Barta bounds for the 2sσ level of PH¹⁵⁺ at R = 0.25

An electron in ℝ³ has H = −½Δ − 15/r_A − 1/r_B in atomic units, with A and B fixed 0.25 apart. With ξ = (r_A+r_B)/0.25 and η = (r_B−r_A)/0.25, 2sσ is f(ξ)g(η), where f has one node and g has no node. We enclose its energy E without any integral.

Bounds are rounded outwards (lower ones down, upper ones up). Gaps come from the printed bounds.

For E = −32p², 2r_Ar_B(H−E) acts on fg as the sum of
X = −(ξ²−1)∂² − 2ξ∂ + p²(ξ²−1) − 4ξ and Y = −(1−η²)∂² + 2η∂ + p²(1−η²) − 3.5η.
X's second eigenvalue α and Y's lowest β grow with p and cancel at 2sσ, so α + β ≥ 0 at some p proves E ≥ −32p². Barta's inequality, applied between the nodes, keeps them within the ranges of Xf/f and Yg/g for trial functions with the right numbers of nodes. These ratios have poles unless Xf and Yg vanish at the nodes.

From below, take p = 0.9737, t = (ξ−1)/(ξ+1) in [0,1), and f = (ξ+1)^(1.0541) e^(−0.9737ξ)h(t). Then Xf/f has the term (1.9474×2.0541 − 4)ξ ≥ 0.00015434, and the rest is −3.1069 − 1.1111t − [t(1−t)²h″ + (1 − 3.7866t − 1.1082t²)h′]/h. Put h = (t−0.24635)exp(∫v dt) with v = ℓ + (t−0.24635)(0.0001), where ℓ ≈ 0.0003 has the least degree that makes Xf vanish at 0.24635. That makes the rest
0.9521 − 0.0012t + 0.0007t² − 0.0002t³ − (3×10⁻⁸)t⁴ − (1×10⁻⁸)t⁵,
which runs from 0.9521 at t = 0 to 0.9514 at 1. Adding the ξ term's 0.00015434, α ≥ 0.951.
Put g = exp(∫v dη) with v = 1.4032 − 0.1281η. Then Yg/g = 0.9481 − 3.5η − 0.9481η² − (1−η²)(1.8409 − 0.3595η + 0.0164η²) + 2η(1.4032 − 0.1281η)
= −0.8928 − 0.3341η + 0.6202η² − 0.3595η³ + 0.0164η⁴,
whose turning and end values are 0.4374 at η = −1, −0.9498 at 0.42, −0.9405 at 0.80 and −0.9498 at 1. So β ≥ −0.950, α + β ≥ 0.001, and E ≥ −32(0.9737)² ≥ −30.34. Here and below, coefficients are shown rounded, but each step and value uses the exact ones.

From above, take p = 0.95, and f = (ξ+1)^(1.1) e^(−0.95ξ)h(t). Then Xf/f has the term (1.9×2.1 − 4)ξ ≤ −0.01, and the rest is −3.19 − 1.21t − [t(1−t)²h″ + (1 − 3.6t − 1.2t²)h′]/h. Put h = (t−0.257)exp(∫v dt) with v ≈ 0.016, which makes Xf vanish at 0.257. That makes the rest
0.685 + 0.101t − 0.012t² − 0.0002t³,
which runs from 0.685 at t = 0 to 0.774 at 1. Adding the ξ term's −0.01, α ≤ 0.77.
Put g = exp(∫v dη) with v = 1.71 − 0.44η. Then Yg/g = 0.903 − 3.5η − 0.903η² − (1−η²)(2.484 − 1.505η + 0.194η²) + 2η(1.71 − 0.44η)
= −1.582 + 1.425η + 0.508η² − 1.505η³ + 0.194η⁴,
whose turning and end values are −0.800 at η = −1, −1.975 at −0.45, −0.801 at 0.74 and −0.960 at 1. So β ≤ −0.80, α + β ≤ −0.03, and E ≤ −32(0.95)² ≤ −28.8.

At p = 0.9737, α's floor 0.951 becomes 0.27 with the node 0.24635 at 0.23635, 0.64 with the node 0.24635 at 0.25635 and 0.951 without the coefficient 0.0001. At p = 0.9737, β's floor −0.950 becomes −3.76 without the coefficient 1.4032 and −1.14 without the coefficient −0.1281. Without (ξ+1)^(1.0541), Xf/f would fall like −2.0526ξ and give no bound.

Tuning p, the nodes and the polynomials in the two exponents, of the listed degrees in t and η, gives these bounds on E. It starts from a fit to the finite-difference results below. The slack is how far the floors lie under α and β at the true p.
degrees | lower | upper | gap/(−E) | slack under α, β | time
1, 0 | −48.5 | −12.3 | 120% | 7×10⁻⁵, 3 | 80 ms
1, 1 | −30.7 | −25.2 | 18% | 7×10⁻⁵, 0.08 | 70 ms
2, 2 | −30.33 | −29.44 | 2.9% | 4×10⁻⁶, 0.02 | 90 ms
2, 3 | −30.25 | −30.04 | 0.69% | 4×10⁻⁶, 0.006 | 0.1 s
3, 4 | −30.228 | −30.180 | 0.16% | <10⁻⁶, 0.002 | 0.1 s
4, 6 | −30.2180 | −30.2136 | 0.015% | <10⁻⁶, 0.0003 | 0.1 s
5, 8 | −30.21673 | −30.21620 | 0.0018% | <10⁻⁶, 4×10⁻⁵ | 0.2 s

Finite differences, uncertified, give E ≈ −30.2165 and α = −β ≈ 0.9307, with f vanishing at t ≈ 0.247. At degree 2, the best Yg/g touches its floor at 0.41 (weight 0.59) and 1.00 (weight 0.41), the weights being the Lagrange multipliers of the search for the highest floor. As a distribution these have ⟨η⟩ = 0.65 and ⟨η²⟩ = 0.51, against the true 0.65 and 0.53.